Weighted Anderson clusters for the spin-(½, 1, 1) Heisenberg chain of edge-sharing pentagons

Each cell n ∈ ℤ has spins aₙ, bₙ and cₙ of lengths ½, 1 and 1 (ħ = 1), and

H = Σₙ [aₙ·bₙ₊₁ + 0.5 (bₙ·cₙ + cₙ·aₙ₊₁) + 2 aₙ·bₙ].

Bound the ground-state energy per cell, e, by sharing each coupling among its copies in a finite cluster, equally and then optimally.

Gaps come from the printed, rounded bounds.

If the translates of K add up to H, then e is at least K's lowest level. All bounds are verified and rounded outwards. On the consecutive sites a₁, b₁, c₁, a₂, b₂ (written a₁…b₂), equal shares give

K = a₁·b₂ + (1/2) (b₁·c₁ + c₁·a₂) + a₁·b₁ + a₂·b₂.

For total spin 0, with a₁ + b₁ and a₁ + b₁ + c₁ of lengths (½, ½), (3/2, ½), (½, 3/2) or (3/2, 3/2), the matrix is [[−47/18, 11√2/18, √2/18, √10/9], [11√2/18, −71/36, −1/9, 5√5/18], [√2/18, −1/9, −11/36, 7√5/18], [√10/9, 5√5/18, 7√5/18, −1/9]]. The sectors of K begin at −3.22301 for total spin 0 (4 multiplets), −2.990 for 1 (9), −2.206 for 2 (8), −0.443 for 3 (4) and 2.25 for 4 (1). The lowest is a root of 8λ³ + 34λ² + 15λ − 37. So e ≥ −3.224.

The lowest multiplet has ⟨a₁·b₁⟩ = −0.49 and ⟨a₂·b₂⟩ = −0.99. To first order, moving part of a positive coupling to a copy with a higher mean raises the level. Optimizing and rounding gives

K = a₁·b₂ + 0.5 b₁·c₁ + 0.5 c₁·a₂ + 1.5 a₁·b₁ + 0.5 a₂·b₂.

For total spin 0, with a₁ + b₁ and a₁ + b₁ + c₁ of lengths (½, ½), (3/2, ½), (½, 3/2) or (3/2, 3/2), the matrix is [[−47/18, 11√2/18, √2/18, √10/9], [11√2/18, −11/9, −1/9, 5√5/18], [√2/18, −1/9, −19/18, 7√5/18], [√10/9, 5√5/18, 7√5/18, −1/9]]. The sectors of K begin at −3.033 for total spin 0, −3.020 for 1, −2.323 for 2, −1.031 for 3 and 2.25 for 4. The lowest is a root of 16λ⁴ + 80λ³ + 92λ² − 26λ − 47. So e ≥ −3.033. This cluster's −3.028 in the table below uses the shares before rounding.

Matrix-product states of bond dimension χ give e ≤ −2.715 (χ = 2), −2.781 (χ = 4), −2.836 (χ = 8), −2.841 (χ = 16) and −2.844 (χ = 32 to 48). For 8 of the 13 clusters tried, picked by their results, the table has the lower bound with equal shares, that level's total spin, and the bound with optimized shares. A gap is the distance to −2.844 as a fraction of |e| ≈ 2.844.

cluster | spins | states | equal shares | total spin | gap | optimized | gap | time
a₁…b₂ | 5 | 108 | −3.224 | 0 | 13% | −3.028 | 6.5% | 0.02 s
a₁…c₂ | 6 | 324 | −3.050 | 0 | 7.2% | −3.001 | 5.5% | 0.02 s
c₁…c₃ | 7 | 972 | −3.085 | 0 | 8.5% | −2.981 | 4.8% | 0.07 s
a₁…b₃ | 8 | 1944 | −3.016 | ½ | 6.0% | −2.909 | 2.3% | 0.1 s
c₁…a₄ | 8 | 1944 | −3.207 | ½ | 13% | −2.981 | 4.8% | 0.09 s
b₁…c₃ | 8 | 2916 | −3.136 | 1 | 10% | −2.981 | 4.8% | 0.1 s
a₁…c₃ | 9 | 5832 | −2.940 | ½ | 3.4% | −2.900 | 2.0% | 0.3 s
c₁…c₄ | 10 | 17496 | −2.978 | ½ | 4.7% | −2.900 | 2.0% | 1 s

So −2.900 ≤ e ≤ −2.844. The lower bound comes from the row a₁…c₃, by a separate certificate that is not printed. The cluster c₁…a₄, which cuts a₁·b₂, b₁·c₁ on the left and a₃·b₄, a₄·b₅, a₄·b₄ on the right, leaves an optimized gap of 0.137, which is 2.1 times the 0.065 of a₁…b₃, which cuts a₀·b₁, c₀·a₁ on the left and a₃·b₄, b₃·c₃ on the right. On a₁…b₃ optimizing gains 0.107. With the rest kept equal, reweighting aₙ·bₙ₊₁ alone recovers 30% of the unrounded gain; bₙ·cₙ and cₙ·aₙ₊₁ alone, 9%; aₙ·bₙ alone, 94% (separate gains need not add up).

On c₁…c₄, the rounded shares below, listed from left to right, prove e ≥ −2.901. This cluster's −2.900 in the table above uses the shares before rounding. At the optimum, some state of the lowest level gives all copies of a term one mean. The means are uncertified.

term | copies' means at equal shares | new shares | common mean at the optimum | trial state
aₙ·bₙ₊₁ | −0.51, −0.51 | 0.47, 0.53 | −0.386 | −0.282
bₙ·cₙ | −1.56, −1.33, −1.23 | 0.15, 0.29, 0.06 | −1.323 | −1.341
cₙ·aₙ₊₁ | −0.47, 0.14, 0.09 | 0.01, 0.27, 0.22 | −0.167 | −0.114
aₙ·bₙ | −0.81, −0.83, −0.98 | 0.53, 1.15, 0.32 | −0.884 | −0.918

With coupling J on aₙ·bₙ, the cluster a₁…b₂ has these rounded best shares. The upper bounds use χ ≤ 16.

J | equal-share bound | shares of aₙ·bₙ | e ≥ | e ≤
0.5 | −2.373 | 0.35, 0.15 | −2.290 | −1.915
1 | −2.588 | 0.7, 0.3 | −2.432 | −2.055
3 | −4.030 | 2.25, 0.75 | −3.889 | −3.788
4 | −4.922 | 2.75, 1.25 | −4.835 | −4.763